Bose–Bose mixture on the triangular lattice at filling 1/4 + 1/4

Each site of the infinite triangular lattice holds any number of bosons a and b, with n = n_a + n_b. A site has 6 neighbours.
H = −Σ_⟨ij⟩ K_ij + Σ u_i, with K_ij = a_i†a_j + b_i†b_j + h.c. and u = 20n_a(n_a − 1) + 20n_b(n_b − 1) − 20n_a n_b.
Bound e, the lowest energy per site at mean density ⟨n_a⟩ = 1/4 and ⟨n_b⟩ = 1/4.

Bounds and percentage ranges are rounded outwards (lower ends down, upper ends up), and the tail's coefficients down. Gaps and other percentages come from the printed numbers.

Anderson's bound writes H as a sum of overlapping cluster Hamiltonians h, each at least its lowest level. A chemical potential handles the density: replacing u by v = u + 12.81n shifts e by 6.405. Each h conserves N = Σ n, so small N can be diagonalized (levels at or near the minimum are rounded down, to certified floors). For the tail of large N, h is bounded by a sum of one-site floors, since ±K_ij ≤ n_i + n_j, and minimizing over the composition gives u ≥ 5n² − 20n.
A bond has h = −K₁₂ + (1/6)(v₁ + v₂). On |a, b⟩, |ab, 0⟩ (symmetrized) it is [4.27, −2; −2, 281/300]. For N = 0…5 the lowest levels, with their (N_a, N_b), are 0, 1.135 (1, 0), −0.0001 (1, 1), 1.419 (2, 1), 0.745 (2, 2), 4.506 (3, 2). For whole n the floor is (5/6)n² − 2.1984n ≥ 2n − 5.0952 on each end, so h ≥ 2N − 10.1904, which is at least 1.8096 from N = 6 on. So e ≥ −6.405 + 3 × (−0.0001) ≥ −6.406.

Trial states bound e from above. The best Gutzwiller product of one-site states that was found without phase separation has probabilities P(0), P(1), … ≈ 0.714, 0.075, 0.209, 0.002, <0.001, … with |⟨a⟩| = 0.28 and |⟨b⟩| = 0.28. From its unrounded amplitudes, on-site energy −4.168 and hopping −0.923 give e ≤ −5.091. Products of clusters of 2 sites, holding 1/6 of the bonds, give −5.117. Those of 3 sites, holding 1/3 of the bonds, give −5.149. Gathering everything into a cluster product of density 1, with the rest empty, gives 1/2 × (−10.436), or e ≤ −5.218.

In the table, a cluster's bonds first have equal weights within a class, each with its share of its ends. Then each u, n_a, n_b and bond gets its own weight. The chemical potential is optimized for every entry. Sectors up to the listed N are certified one by one, on symmetric states, which hold the lowest level by Perron–Frobenius. Gaps from the reweighted bounds to −5.218 are relative to T = 1.09, the size of the hopping energy in the phase-separated state.
clusters | sites | N ≤ | states in the largest sector | e ≥ (equal) | e ≥ (reweighted) | gap | seconds
bonds | 2 | 18 | 50 | −6.406 | −6.406 | 109% | 0.4
pairs of adjacent bonds | 3 | 12 | 400 | −6.076 | −6.001 | 72% | 2
triangles | 3 | 10 | 78 | −6.001 | −6.001 | 72% | 0.3
two triangles on one bond | 4 | 15 | 5200 | −5.825 | −5.792 | 53% | 12

Once averaged over the lattice's symmetries, a state has the same ⟨n⟩, ⟨u⟩ and ⟨K⟩ throughout each class, and reweighting exploits that. The optimum of the equally weighted two triangles on one bond has these uncertified averages:
part | averages | its best share of the class's u or K
α: 2 sites of degree 2 | ⟨n⟩ = 0.49, ⟨u⟩ = −4.22 | 0.15
β: 2 sites of degree 3 | ⟨n⟩ = 0.50, ⟨u⟩ = −4.11 | 0.85
4 bonds α–β | ⟨K⟩ = 0.55 | 0.67
1 bond β–β | ⟨K⟩ = 0.57 | 0.33
After reweighting, ⟨u⟩ = −4.14 on sites and ⟨K⟩ = 0.55 on bonds. Leaving the weights of n, of u or of the bonds unoptimized gives −5.824, −5.825 or −5.807. With all weights free, also making equivalent sites agree on every P(n) up to n = 4 adds nothing visible. At the reweighted optimum (−5.792) the 4-site cluster has N = 2. Thus −5.792 ≤ e ≤ −5.218, and the Gutzwiller bound is too high by 11% to 65% of T.

With the hopping scaled by s, using reweighted pairs of adjacent bonds:
s | e ≥ | Gutzwiller e ≤
1/4 | −5.061 | −4.999
1/2 | −5.251 | −4.999
3/4 | −5.570 | −4.999
5/4 | −6.516 | −5.416
3/2 | −7.092 | −5.867
2 | −8.359 | −6.960
As e is concave in s, the true hopping energy at s = 1 is at least (−8.359 + 5.218)/1 = −3.141 and at most (−5.218 + 5.061)/0.75 < −0.209.